TM gap above band 1 of a hexagonal photonic crystal of round rods, with plane group p6mm

Light in the plane of an infinite crystal obeys −∇²E = (2πν)² εE, for the field perpendicular to the plane, where ν is 1 over the vacuum wavelength. The cell is spanned by two unit vectors 120° apart. With centres in fractional coordinates, ε = 9 in a disc of radius 0.34 centred at (0, 0); and ε = 2 elsewhere. Bound max ν₁(k) and min ν₂(k) over the Brillouin zone.

Bounds, including that on |k|, are rounded outwards (lower ones down, upper ones up). So are the percentages that bound gap/midgap, which come from the printed bounds on ν.

Wave vectors are listed in the reciprocal basis, so exp(2πi G·r) is periodic for integers G = (h, j), and |G|² = (4/3)[h² + hj + j²]. The discs fill f = π×0.34²/(√3/2) ≈ 0.41935 of the cell. So ε has mean 4.935 and Fourier coefficients 7 × f F S, where F = 2J₁(x)/x at x = 2π|G| × radius, and S is the mean of exp(−2πi G·r) over the centres. These are the first few, with each entry calculated from unrounded values:

G | G² | x | F | S | coefficient
(1, 0) | 4/3 | 2.47 | 0.410 | 1 | 1.202
(1, 1) | 4 | 4.27 | −0.076 | 1 | −0.224
(2, 0) | 16/3 | 4.93 | −0.129 | 1 | −0.380
(2, 1) | 28/3 | 6.53 | −0.045 | 1 | −0.132
(3, 0) | 12 | 7.40 | 0.030 | 1 | 0.087
(2, 2) | 16 | 8.55 | 0.064 | 1 | 0.188
(3, 1) | 52/3 | 8.89 | 0.058 | 1 | 0.169

Write [g] for a function's matrix in the kept plane waves. Ritz's method, with [ε], gives upper bounds. By Cauchy–Schwarz, multiplication by a positive g is at least the operator that is [1/g]⁻¹ on those waves and 0 on the rest. Apply that to g = c − ε, with a constant c > 9. The omitted waves then decouple and see ε = c. So replacing [ε] by c − [1/g]⁻¹ gives lower bounds, so long as each omitted wave has |k + G|² ≥ cν².

For example, at k = (1/2, 0) keep the two waves with |k + G|² = 1/3, the next having 1. The better standing wave puts 0.4194 + 0.1717 of its square in the discs, so its Ritz value is ν² ≈ (1/3)/(0.5911×9 + 0.4089×2), and ν₁ ≤ 0.234. For ν = 0.219, c ≈ 20.85, and the replacement's larger eigenvalue is c − 1/(0.5911×0.084388 + 0.4089×0.053050) ≈ 6.878, at most |k|²/ν² ≈ 6.950. So ν₁ ≥ 0.219 there.

Symmetry and time reversal leave 1/12 of the zone, a triangle with corners Γ = (0, 0), M = (1/2, 0) and K = (1/3, 1/3). There |k| ≤ 0.667, so c = (least omitted |G| − 0.667)²/0.46², rounded down, serves up to ν = 0.46. Where a coarse search puts the edges:

waves | next G² | c | ν₁ at K | ν₂ at M | time
13 | 16/3 | 12.7 | [0.2367, 0.2429] | [0.269, 0.290] | 3 ms
43 | 52/3 | 57.7 | [0.24214, 0.24254] | [0.2868, 0.2881] | 5 ms
121 | 48 | 185 | [0.242448, 0.242516] | [0.28772, 0.28793] | 18 ms
349 | 388/3 | 541 | [0.242497, 0.242512] | [0.287869, 0.287908] | 0.2 s

With 349 waves, the symmetry points and corners have:

k | vacuum ν² | ν₁ | ν₂
Γ | 0, 4/3 (×6) | [0.000, 0.001] | [0.431, 0.432]
M | 1/3 (×2) | [0.224, 0.225] | [0.287, 0.288]
K | 4/9 (×3) | [0.242, 0.243] | [0.326, 0.328]

The quadratic form is convex in k. So on a triangle, the top Ritz value in the centre's lowest state is greatest at a corner, and bounds ν₁ from above. Five triangles give ν₁ ≤ 0.2596:

corners | its ν there
Γ, M, (1/6, 1/6) | 0.0249, 0.2535, 0.1476
(1/6, 1/6), (1/3, 1/12), (1/4, 1/4) | 0.1494, 0.1912, 0.2148
(1/4, 1/4), (1/3, 1/12), (1/3, 5/24) | 0.2127, 0.1925, 0.2283
(1/4, 1/4), (1/3, 5/24), K | 0.2182, 0.2270, 0.2553
(1/3, 1/12), M, K | 0.2042, 0.2304, 0.2596

For ν₂, take the lower-bound form, replace it by its tangent in k at the centre, and add a large penalty, of rank one, on its own lowest state there. The least eigenvalue is then at most ν₂², and concave in k, so it's least at a corner. Five triangles give ν₂ ≥ 0.2648:

corners | its ν there
Γ, (1/4, 0), (1/6, 1/6) | 0.4253, 0.3652, 0.3563
(1/6, 1/6), (1/3, 1/12), K | 0.3533, 0.3183, 0.2899
(1/4, 0), (1/3, 1/12), (1/6, 1/6) | 0.3659, 0.3187, 0.3594
(1/4, 0), M, (1/3, 1/12) | 0.3610, 0.2648, 0.3213
(1/3, 1/12), M, K | 0.3103, 0.2754, 0.3012

Now bisect the worst cell repeatedly, each half keeping its parent's bound if that is better.

triangles | max ν₁ ≤ | min ν₂ ≥ | gap/midgap ≥ | time
1 + 1 | 0.2845 | 0.2513 | not proved | 67 ms
5 + 5 | 0.2596 | 0.2648 | 1.9% | 0.4 s
20 + 20 | 0.2430 | 0.2874 | 16.7% | 1.7 s
80 + 80 | 0.2426 | 0.2878 | 17.0% | 7.3 s

So 0.2426 < ν < 0.2878 has no TM mode. Conversely ν₁ ≥ 0.242497 at K and ν₂ ≤ 0.287908 at M, which encloses both edges and limits the ratio to 17.2%. Before rounding, the cutoff's uncertainty in those two levels makes up nearly all of the enclosures' combined width. Those two Ritz states hold 95% and 69% of their electric energy where ε = 9.

TE modes fill this gap: band 1 runs from 0 at Γ to above 0.329 at K.

With 151 waves and other sizes:

radius | max ν₁ | min ν₂
0.295 | [0.254, 0.255] | [0.318, 0.319]
0.325 | [0.246, 0.247] | [0.297, 0.298]
0.355 | [0.239, 0.240] | [0.278, 0.279]
0.385 | [0.234, 0.235] | [0.260, 0.261]

Raising ε anywhere lowers every frequency, so 0.255 < ν < 0.26 stays free of TM modes even if each radius errs independently by up to 0.045.